Cutting a C₂₃H₁₇ radical with four hexagons into fragments: lower bounds in the Hubbard model

The molecule is C₂₃H₁₇, with the SMILES C=Cc1c2ccccc2cc2cccc([CH]c3ccccc3)c12. Its 23 carbons, numbered in that order, have one π orbital each, and the 26 bonds are 1–2–…–22, 3–23, 4–9, 11–23, 15–23 and 17–22. The Hamiltonian is H = −t Σ hᵢⱼ + U Σ nᵢ↑nᵢ↓, where hᵢⱼ = Σσ (c†ᵢσ cⱼσ + h.c.) hops along a bond. Here t = 1 and U = 4, so energies are in units of t.

We bound E₀, the lowest energy of this finite lattice model with 23 π electrons, using interacting pieces of at most six atoms.

Bounds are rounded outwards (lower ones down, upper ones up, after a tiny safety margin that can shift even round values), unless marked “about”. Gaps and percentages come from the printed numbers.

From above, the best determinant found gives −12.009 and a matrix-product state of bond dimension 300 gives E₀ ≤ −14.606, with a hopping energy of −25.0. For a lower bound, put xᵢ = nᵢ − 1 and qᵢ = xᵢ²/2. Since Σxᵢ = 0, the on-site terms equal 4Σqᵢ. If H is cut into pieces, E₀ is at least the sum of their lowest eigenvalues, each taken over all electron numbers N and spins S (Anderson's bound).

Start with the bonds. Each term is shared equally among those of the 26 pieces that contain it. Like pieces share a row.

piece | how many | N, S | energy ≥
−h₁₂ + 4q₁ + 2q₂ | 1 | 2, 0 | −1.00001
−h₂₃ + 2q₂ + (4/3)q₃ | 11 | 2, 0 | −1.33334
−h₃₄ + (4/3)(q₃ + q₄) | 5 | 2, 0 | −1.44152
−h₅₆ + 2(q₅ + q₆) | 9 | 2, 0 | −1.23607

So E₀ ≥ −1.00001 − 11×1.33334 − 5×1.44152 − 9×1.23607 = −33.99898. The pieces' ground states disagree: ⟨q₂⟩ is 0.100 in {1, 2} but 0.154 in {2, 3} (the symmetry-averaged trial state has 0.100). Moving a little of a term to the piece where it contributes the higher energy raises the sum.

The next table tunes the shares, then adds a free-electron piece that spans the whole graph (its minimum is −Σ|one-electron levels|), and then lets overlapping pieces trade terms Sᵢ·Sⱼ, xᵢxⱼ and longer hops that cancel in the sum. A piece that lies inside a larger one is dropped. A linking piece is a bond that those rings miss, with its neighbours if that makes at most six.

pieces | how many | atoms in each | equal | tuned | free piece | trades | gap/hopping energy | seconds
bonds | 26 | 2 | −34.00 | −33.86 | −25.74 | −25.74 | 45% | 4.0
stars (an atom and its neighbours) | 22 | 3–4 | −20.43 | −17.82 | −17.82 | −17.59 | 12% | 7.6
connected triples | 36 | 3 | −22.37 | −20.31 | −19.82 | −19.79 | 21% | 16
hexagons with linking pieces | 7 | 5–6 | −18.09 | −17.16 | −17.13 | −16.86 | 9.0% | 20
connected sets of four | 58 | 4 | −22.22 | −17.33 | −17.33 | −16.74 | 8.5% | 94
bonds with all their neighbours | 25 | 4–6 | −20.03 | −16.86 | −16.86 | −16.23 | 6.5% | 68

For the bonds with all their neighbours, the three steps remove 58%, 0% and 12% of the equal shares' gap. The connected sets of four end above the hexagons with linking pieces, although the latter have up to six atoms. Without the free piece, the tuned bonds do worse than simply dropping U, which gives about −31.18.

Here is a whole certificate on the hexagons with linking pieces, with the shares from the column “tuned” rounded. A piece's slack is its mean in the trial state less its bound.

piece | copies | N, S | energy ≥ | slack
−(h₁₂ + h₂₃) − 0.9h₃₄ − 0.8h₃,₂₃ + 4(q₁ + q₂) + 3.9q₃ + 0.7q₄ + 0.3q₂₃ | 1 | 5, 1/2 | −2.601 | 0.367
−0.1h₃₄ − 0.2h₃,₂₃ − 0.3h₄₉ − (h₉,₁₀ + h₁₀,₁₁) − 0.5h₁₁,₂₃ + 0.1q₃ + 0.7q₄ + 1.9(q₉ + q₁₁) + 4q₁₀ + 1.6q₂₃ | 1 | 6, 0 | −2.198 | 0.548
−(h₄₅ + h₅₆ + h₆₇ + h₇₈ + h₈₉) − 0.7h₄₉ + 2.6q₄ + 4(q₅ + q₆ + q₇ + q₈) + 2.1q₉ | 1 | 6, 0 | −3.770 | 0.526
−(h₁₁,₁₂ + h₁₂,₁₃ + h₁₃,₁₄) − 0.5h₁₁,₂₃ − 0.3h₁₄,₁₅ − 0.1h₁₅,₂₃ + 2.1q₁₁ + 4(q₁₂ + q₁₃) + 3.8q₁₄ − 0.4q₁₅ + 1.4q₂₃ | 1 | 5, 1/2 or 7, 1/2 | −2.559 | 0.488
−0.7h₁₄,₁₅ − 0.9(h₁₅,₁₆ + h₁₅,₂₃) − 0.1h₁₆,₁₇ + 0.2q₁₄ + 4.5q₁₅ + 2q₁₆ − 0.1q₁₇ + 0.7q₂₃ | 1 | 4, 1 or 6, 1 | −1.744 | 0.350
−0.1h₁₅,₁₆ − 0.9h₁₆,₁₇ − 0.7(h₁₇,₁₈ + h₁₇,₂₂) − 0.1q₁₅ + 2q₁₆ + 4.7q₁₇ + 0.4(q₁₈ + q₂₂) | 1 | 4, 1 or 6, 1 | −1.510 | 0.255
−0.3(h₁₇,₁₈ + h₁₇,₂₂) − (h₁₈,₁₉ + h₁₉,₂₀ + h₂₀,₂₁ + h₂₁,₂₂) − 0.6q₁₇ + 3.6(q₁₈ + q₂₂) + 4(q₁₉ + q₂₀ + q₂₁) | 1 | 5, 1/2 or 7, 1/2 | −2.868 | 0.109

So E₀ ≥ −2.601 − 2.198 − 3.770 − 2.559 − 1.744 − 1.510 − 2.868 = −17.250. The slacks add up to 2.643, which is this certificate's gap up to rounding, and 21% of that lies in the piece on {3, 4, 9, 10, 11, 23}. The best entry in the table of all the cuts gives −16.23 ≤ E₀ ≤ −14.606.